Diffusion coefficient of an exclusion process with longer or concerted jumps

Each site of an infinite chain is empty (0) or holds a particle (1). Strings of adjacent sites change at these rates:
0100 ⇌ 0010: 1 both ways
0101 ⇌ 0011: 4 both ways
1100 ⇌ 1010: 4 both ways
1101 ⇌ 1011: 1 both ways
1100 ⇌ 0011: 1/2 both ways
In equilibrium the sites are independent, and 0, 1 have probabilities 2/3, 1/3. Particles are conserved, so there is no gap: if nothing else is conserved, hydrodynamics predicts that a wave of small wave number k relaxes at the rate Dk². Bound the Green–Kubo coefficient D.

Bounds are rounded outwards (lower ones down, upper ones up). Percentages come from the printed bounds, and the one after “at least” is rounded down.

The density is 1/3, and the particle number's variance per site is χ = 2/9. By the Varadhan–Spohn formula, Dχ is the infimum of ΣPc(d + δG)². The sum is over the forward moves, of probability P, rate c and particle displacement d, and δG is the change in any weighted count G of local patterns. G = 0 gives Dχ ≤ (8/81) + (4/81)(4) + (4/81)(4) + (2/81) + (4/81)(1/2)(16) = 74/81, so D ≤ 37/9.

Upper bounds. Let N count a pattern, with * for any site. Scaling one count optimally removes b²/A, where b = ΣPc·d·δG and A = ΣPc·δG². For G = N(1*11) − N(11*1), the flux Pc splits by (d, δG) as (1, −1): 1280/6561, (1, 0): 194/729, (1, 1): 112/2187, (1, 2): 40/6561, (4, −2): 8/6561, (4, −1): 56/6561, (4, 0): 98/6561. The distinct gains from a pattern of up to 4 sites that contains no 0, alone or less its mirror image:
G | b | A | D ≤
N(1*11) | −64/729 | 1036/6561 | 3.892
N(1*11) − N(11*1) | −128/729 | 1864/6561 | 3.623

Lower bounds. Take other reversible rates a, of either sign, on the same moves, such that forward minus backward rates in a window equal h(window less its last site) − h(window less its first). Then ΣPa·δG = 0 for every G, and Cauchy–Schwarz gives Dχ ≥ (ΣPad)²/Σ(Pa²/c).
With each rule padded to 4 sites, take a = 5 for 0100→0010, 4 for 0101→0011, 4 for 1100→1010, 9 for 1101→1011, 6 for 1100→0011. Then h = 5[*1*] + 5[*11] + [1*1] + 5[11*] − 6[111], where brackets test a pattern. So Dχ ≥ (62/27)²/(682/81), and D ≥ 31/11.
With each rule padded to 6 sites, take a = 3 for 001000→000100, 5 for 001001→000101, 5 for 101000→100100, 7 for 101001→100101, 7 for 001010→000110, 2 for 001011→000111, 9 for 101010→100110, 4 for 101011→100111, 7 for 011000→010100, 9 for 011001→010101, 2 for 111000→110100, 4 for 111001→110101, 10 for 011010→010110, 5 for 011011→010111, 5 for 111010→110110, 6 for 011000→000110, 6 for 011001→000111, 6 for 111000→100110, 6 for 111001→100111, and otherwise 0. Then h = 3[**1**] + 2[**1*1] + 10[**11*] − 7[**111] − 2[*1**1] − 2[*1*1*] + 7[*1*11] + 10[*11**] − 13[*111*] − 2[1**1*] + 2[1*1**] + 7[11*1*] − 7[111**]. So Dχ ≥ (64/27)²/(5836/729), and D ≥ 3.158.

Optimizing over all patterns, or all such rates, within a window:
sites | independent choices of a | D ≥ | D ≤ | seconds
2 | – | – | 4.112 | <0.01
3 | – | – | 4.112 | <0.01
4 | 3 | 2.818 | 3.623 | 0.01
5 | – | – | 3.620 | 0.02
6 | 6 | 3.163 | 3.601 | 0.1
7 | – | – | 3.599 | 0.5
8 | 16 | 3.550 | 3.598 | 2
10 | 54 | 3.582 | – | 1

So 3.582 ≤ D ≤ 3.598, a width of 0.44% of the upper bound. The uncorrelated estimate G = 0 is too high by at least 14%. With the same rates at other densities (a on 8 sites, G on 7):
density | bound from G = 0 | D ≥ | D ≤
1/19 | 1.699 | 1.669 | 1.671
1/7 | 2.715 | 2.543 | 2.554
3/5 | 4.360 | 3.706 | 3.766
9/11 | 3.083 | 2.831 | 2.848